A moment hierarchy for spins 5/2 on a cube

All 8 sites have spin s = 5/2. H = Σ J Sᵢ·Sⱼ over 12 bonds:
J = 1 on 1–2, 1–4, 1–6, 2–3, 2–7, 3–4, 3–8, 4–5, 5–6, 5–8, 6–7, 7–8
It has 1,679,616 states and 48 site symmetries. Enclose its ground-state energy E₀.

Bounds are rounded outwards (lower ones down, upper ones up). Gaps and percentages come from the printed bounds.

Luttinger–Tisza. The matrix J has det(x − J) = (x + 3)(x + 1)³(x − 1)³(x − 3). Its lowest eigenvalue is −3, so J + μ ⪰ 0 for μ = 3. Then H + ½Σ μSᵢ² is a sum of squares, and E₀ ≥ −½Σ μ s(s+1) = −½(8×3×8.75) ≥ −105.000. With s² instead, unentangled states have ⟨H⟩ ≥ −75.000.

Or split H into solvable pieces and their symmetry images, and add up the minima. S(A) sums the spins on the sites A:
  0.5 S₁·S(2,4,6) ≥ −0.5×(5/2)×(15/2 + 1) = −10.625 [8 images]
Pairs in several pieces get their full J: 2×0.5 = 1 on 1–2 (and pairs equivalent by symmetry). So E₀ ≥ −8×10.625 = −85. Luttinger–Tisza's optimum would make 0.5 S₁·S(2,4,6) ≈ −13.1, below its minimum.

From above, couple spins of sizes a and b to c (a ⊗ b → c), step by step. In a coupled state Sᵢ acts as gᵢS(A) (projection theorem), with g = 1 at first. Joining A to B adds the energy K times the product S(A)·S(B), where K = Σ J gᵢgⱼ over the bonds between them:
  Align S(1,3,7) to 15/2: g = 1/3.
  Align S(4,6,8) to 15/2: g = 1/3.
  S(4,6,8) with S₅, 15/2 ⊗ 5/2 → 5: product (30 − 63.75 − 8.75)/2 = −21.25, K = 3×1×(1/3) = 1, energy −21.25; g scales by (63.75 − 21.25)/30 = 17/12 and −5/12.
  S(1,3,7) with S(4,5,6,8), 15/2 ⊗ 5 → 5/2: product (8.75 − 63.75 − 30)/2 = −42.5, K = 6×1×(1/3)×(17/36) = 17/18, energy −1445/36; g scales by (63.75 − 42.5)/8.75 = 17/7 and −10/7.
  S(1,3…8) with S₂, 5/2 ⊗ 5/2 → 0: product (0 − 8.75 − 8.75)/2 = −8.75, K = 3×1×(17/21) = 17/7, energy −21.25.
So E₀ ≤ −2×21.25 − 1445/36 = −2975/36, with S = 0.

Matrix-product states of spin 0 keeping 10, 30 and 100 multiplets (0.6 s) certify E₀ ≤ −83.683, −83.852 and −83.8543. From below, minimize ⟨H⟩ over moments that obey ⟨O†O⟩ ≥ 0 for O in a growing span of operators, and two commutator conditions that any ground state meets. Quadratics are Sᵢ·Sⱼ, Sᵢ×Sⱼ and the symmetric traceless tensors SᵢᵃSⱼᵇ (also with i = j). Gaps are relative to the best trial energy, −83.8543:
  the identity and the 8 spins, which is Luttinger–Tisza with the best μ (3 moments, <0.1 s): E₀ ≥ −105.000, gap 25%
  + quadratics on the 12 bonds (17 moments, <0.1 s): E₀ ≥ −84.110, gap 0.30%
  + quadratics on 24 pairs within distance 2 (24 moments, <0.1 s): E₀ ≥ −83.922, gap 0.081%
  + quadratics on all 28 pairs (24 moments, <0.1 s): no gain at this precision
  + ⟨[H, Sᵢ·Sⱼ×Sₖ]⟩ = 0 (24 moments, <0.1 s): no gain at this precision
  + ⟨[O†, [H, O]]⟩ ≥ 0 (24 moments, 0.1 s): E₀ ≥ −83.885, gap 0.037%
  + Sᵢ(Sⱼ·Sₖ) and Sᵢ·Sⱼ×Sₖ on connected sites (93 moments, 0.2 s): E₀ ≥ −83.8550, gap <0.001%
So −10.48188 ≤ E₀/8 ≤ −10.48178. Entanglement gains at least −75 + 83.8543 = 8.8543, and the enclosure's width, 0.0007, is 0.0079% of that.

The quadratics gain 21.078 in reaching −83.922. That bound falls to −85.387 (7% of the gain lost) without Sᵢ·Sⱼ, falls to −98.563 (69% of the gain lost) without Sᵢ×Sⱼ and barely changes without the tensors.

Uncertified mean ⟨Sᵢ·Sⱼ⟩ in the last relaxation (trial state in brackets):
  distance 1: −6.99 (−6.99) on 12 pairs like 1–2
  distance 2: 6.10 (6.10) on 12 pairs like 1–3
  distance 3: −6.09 (−6.09) on 4 pairs like 1–8
The pieces' gap of 1.4% arises as the trial state's unrounded correlations give 0.5 S₁·S(2,4,6) ≈ −10.48 against −10.625.

With ⟨H⟩ at most the trial energy, quadratics and commutators certify that in any ground state ⟨Sᵢ·Sⱼ⟩, averaged over the 12 pairs like 1–3, is in [6.09, 6.11], out of [−8.75, 6.25]. Likewise S(S+1) ≤ 0.2, so the total spin is 0. As no loop is frustrated, Lieb–Mattis agrees.